Energy bounds for the spin-1 XXZ chain with bonds from the substitution A → AAB, B → BAA

An infinite chain has spins Sₙ of length 1 (ħ = 1). A bond of type A adds SˣₙSˣₙ₊₁ + SʸₙSʸₙ₊₁ + 2 SᶻₙSᶻₙ₊₁ to H, and one of type B adds −(SˣₙSˣₙ₊₁ + SʸₙSʸₙ₊₁) − 2 SᶻₙSᶻₙ₊₁. The letters are those of the infinite word that A → AAB, B → BAA generates. Bound the ground-state energy per site, e.

Bounds are rounded outwards (lower ones down, upper ones up). Gaps come from the printed bounds.

The word begins AABAABBAAAABAABBAABAAAAB. The letter counts transform by [[2, 2], [1, 1]], with leading eigenvalue 3, so A and B have frequencies 2/3 and 1/3. Counting longer words in the substituted ones gives theirs likewise. Share each term equally among the windows of three spins that hold it. H is the sum of the windows' operators, so e is at least the mean of their lowest levels.

bonds | frequency | operator | lowest level
AA | 5/12 | 0.5 (Sˣ₁Sˣ₂ + Sʸ₁Sʸ₂) + Sᶻ₁Sᶻ₂ + 0.5 (Sˣ₂Sˣ₃ + Sʸ₂Sʸ₃) + Sᶻ₂Sᶻ₃ | −2.2594
AB | 1/4 | 0.5 (Sˣ₁Sˣ₂ + Sʸ₁Sʸ₂) + Sᶻ₁Sᶻ₂ − 0.5 (Sˣ₂Sˣ₃ + Sʸ₂Sʸ₃) − Sᶻ₂Sᶻ₃ | −2.1337
BA | 1/4 | −0.5 (Sˣ₁Sˣ₂ + Sʸ₁Sʸ₂) − Sᶻ₁Sᶻ₂ + 0.5 (Sˣ₂Sˣ₃ + Sʸ₂Sʸ₃) + Sᶻ₂Sᶻ₃ | −2.1337
BB | 1/12 | −0.5 (Sˣ₁Sˣ₂ + Sʸ₁Sʸ₂) − Sᶻ₁Sᶻ₂ − 0.5 (Sˣ₂Sˣ₃ + Sʸ₂Sʸ₃) − Sᶻ₂Sᶻ₃ | −2

So e ≥ −2.1750.

On four spins equal shares give −2.1619. Shares may depend on the word, if they still add up along the chain. These optimized and rounded ones do better:

bonds | frequency | operator | lowest level
AAA | 1/6 | 0.34 (Sˣ₁Sˣ₂ + Sʸ₁Sʸ₂) + 0.26 Sᶻ₁Sᶻ₂ + 0.32 (Sˣ₂Sˣ₃ + Sʸ₂Sʸ₃) + 1.48 Sᶻ₂Sᶻ₃ + 0.34 (Sˣ₃Sˣ₄ + Sʸ₃Sʸ₄) + 0.26 Sᶻ₃Sᶻ₄ | −2.21265
AAB | 1/4 | 0.34 (Sˣ₁Sˣ₂ + Sʸ₁Sʸ₂) + 0.26 Sᶻ₁Sᶻ₂ + 0.34 (Sˣ₂Sˣ₃ + Sʸ₂Sʸ₃) + 1.74 Sᶻ₂Sᶻ₃ − 0.38 (Sˣ₃Sˣ₄ + Sʸ₃Sʸ₄) − 0.1 Sᶻ₃Sᶻ₄ | −2.22307
ABA | 1/6 | 0.32 (Sˣ₁Sˣ₂ + Sʸ₁Sʸ₂) − 0.24 (Sˣ₂Sˣ₃ + Sʸ₂Sʸ₃) − 1.8 Sᶻ₂Sᶻ₃ + 0.32 (Sˣ₃Sˣ₄ + Sʸ₃Sʸ₄) | −1.92668
ABB | 1/12 | 0.32 (Sˣ₁Sˣ₂ + Sʸ₁Sʸ₂) − 0.56 (Sˣ₂Sˣ₃ + Sʸ₂Sʸ₃) − 1.88 Sᶻ₂Sᶻ₃ − 0.06 (Sˣ₃Sˣ₄ + Sʸ₃Sʸ₄) − 0.02 Sᶻ₃Sᶻ₄ | −1.95939
BAA | 1/4 | −0.38 (Sˣ₁Sˣ₂ + Sʸ₁Sʸ₂) − 0.1 Sᶻ₁Sᶻ₂ + 0.34 (Sˣ₂Sˣ₃ + Sʸ₂Sʸ₃) + 1.74 Sᶻ₂Sᶻ₃ + 0.34 (Sˣ₃Sˣ₄ + Sʸ₃Sʸ₄) + 0.26 Sᶻ₃Sᶻ₄ | −2.22307
BBA | 1/12 | −0.06 (Sˣ₁Sˣ₂ + Sʸ₁Sʸ₂) − 0.02 Sᶻ₁Sᶻ₂ − 0.56 (Sˣ₂Sˣ₃ + Sʸ₂Sʸ₃) − 1.88 Sᶻ₂Sᶻ₃ + 0.32 (Sˣ₃Sˣ₄ + Sʸ₃Sʸ₄) | −1.95939

So e ≥ −2.1280.

From above, cut the chain into blocks in symmetrized ground states, so that cut bonds average to zero. For example, open blocks have ground energies −2.732 for A, −2.000 for B, −6.762 for AAA, −6.428 for AAB, −6.604 for ABA and −6.261 for ABB. Optimized cuts give e ≤ −1.243 for blocks of up to 2 spins, −1.625 for 4, −1.795 for 6, −1.867 for 8 and −1.916 for 10. With up to six, the main blocks are AABAA (42% of the spins), AABBA (25%) and BAAAA (25%). After 6 substitutions A and B become blocks of 729 and 729 spins that tile the chain with the frequencies of A and B. On them, matrix-product states of bond dimension 16 have energies of at most −1539.58 and −1539.67, so the mean energy over the mean length gives e ≤ −2.1119.

In the optimized lower bounds below, each window may pass to the next any operator on their common spins, which can beat the shares printed above. A gap is the distance to −2.1119, as a fraction of |e| ≈ 2.1119.

spins | words | equal shares | gap | optimized | gap | time
3 | 4 | −2.1750 | 3.0% | −2.148 | 1.7% | 0.3 s
4 | 6 | −2.1619 | 2.4% | −2.123 | 0.53% | 1 s
5 | 9 | −2.145 | 1.6% | −2.1157 | 0.18% | 14 s

Hence −2.1157 ≤ e ≤ −2.1119. The lower bound comes from the optimized windows of five spins in this table, by a separate certificate that is not printed.